A Landau-level droplet of six spin-polarized fermions at L = 26 with Gaussian repulsion: bounds from smaller clusters

Six spin-polarized fermions in the plane are restricted to one Landau level, with orbitals of angular momentum 0, 1, 2, … and total angular momentum L = 26, which leaves 44 states. A pair of relative angular momentum m (odd) has the energy V_m = (9/10)^m, as for a Gaussian potential in the lowest level. Bound the least interaction energy E.

Bounds are rounded outwards (lower ones down, upper ones up), the certificate's constant down, and the first term of each S(x) up. Gaps come from the printed numbers.

The energy is Σ V_m n_m, where n_m ≥ 0 is the mean number of pairs with that m, so conditions on the n_m bound it from below. The m of the 15 pairs sum to 6/2 times the part of L that isn't in the centre of mass, so Σ m n_m ≤ 6·26/2 = 78, a mean m ≤ 26/5. The optimum, on the convex hull of V_m, is n₅ = 13.5 and n₇ = 1.5, with V₅ ≈ 0.5905 and V₇ ≈ 0.4783, so E ≥ 13.5·0.5905 + 1.5·0.4783 → 8.68.

The guiding-centre structure factor at wave number √x is a mean square. Averaged over directions, that says S(x) = 3 exp(x/2) + Σ n_m L_m(x) ≥ 0, with Laguerre's L_m. With the first term rounded up, that optimum has S(0.7) ≈ 4.26 + 13.5·(−0.573) + 1.5·(−0.434) ≈ −4.1. Imposing it at 19 points up to x = 5 gives 9.03, at n₁ ≈ 3.47, n₃ ≈ 1.66, n₇ ≈ 9.67 and n₉ ≈ 0.208 (rounded afterwards). The rounded certificate is V_m ≥ 0.9207 − 0.0556 m + 0.0999 L_m(0.6) + 0.00185 L_m(4) for m = 1, 3, …, 25, so E ≥ 15·0.9207 − 0.0556·78 − 0.0999·4.05 − 0.00185·22.17 ≥ 9.02. The unrounded certificate, which isn't printed, proves the stronger 9.03.

Clusters give another bound. Let e_k(M) be the least energy of k particles with angular momentum M. Any k of the six have the same energy per pair as the whole, and a mean internal M ≤ 26(k − 1)/5, so the lower convex hull of e_k over all M ≤ 26 bounds that energy. Only M near the mean are listed, but the hull also takes in the others, bounded by diagonalization or by the hull for k − 1.
k = 3, mean M ≤ 52/5: for M = 6 to 15, e₃ ≥ 2.2052, 2.1501, 2.0288, 1.8906, 1.8762, 1.7532, 1.6209, 1.6209, 1.5152, 1.3897. The hull rests on M = 9 and 12, so E ≥ (15/3)·[(8/15)·1.8906 + (7/15)·1.6209] ≥ 8.82.
k = 4, mean M ≤ 78/5: for M = 11 to 20, e₄ ≥ 4.2489, 4.0653, 3.9292, 3.7809, 3.7142, 3.5895, 3.4681, 3.3299, 3.2917, 3.1792. The hull rests on M = 14 and 18, so E ≥ (15/6)·[(3/5)·3.7809 + (2/5)·3.3299] ≥ 9.00.
k = 5, mean M ≤ 104/5: for M = 16 to 25, e₅ ≥ 6.85, 6.6866, 6.4966, 6.3507, 6.1757, 6.1061, 5.9525, 5.7996, 5.6774, 5.5188. The hull rests on M = 20 and 25, so E ≥ (15/10)·[(21/25)·6.1757 + (4/25)·5.5188] ≥ 9.10.

From above, the best single configuration, in the orbitals 1, 3, 4, 5, 6, 7, has n₁, n₃, …, n₁₅ ≈ 3.92, 2.56, 2.94, 2.18, 1.88, 1.10, 0.42, 0 and, from all its unrounded n_m, E ≤ 9.36. Diagonalization gives 3.47, 2.73, 3.19, 2.09, 1.96, 1.13, 0.42, 0.02 and E ≤ 9.22.
bound | largest matrix | E ≥ | gap/9.22 | time
pairs | 1 | 8.68 | 5.9% | –
pairs and S(x) | 1 | 9.03 | 2.1% | 3 ms
k = 3 | 19 | 8.82 | 4.3% | 10 ms
k = 4 | 108 | 9.00 | 2.4% | 30 ms
k = 5 | 101 | 9.10 | 1.3% | 10 ms

For L = 23 to 28, the best of these methods, rerun at each L, put E in [9.62, 9.77], [9.44, 9.57], [9.26, 9.38], [9.10, 9.22], [8.94, 9.02], [8.79, 8.97]. So it falls strictly on reaching L = 24, 25, 26 and 27, where the lowest state can't be a centre-of-mass excitation.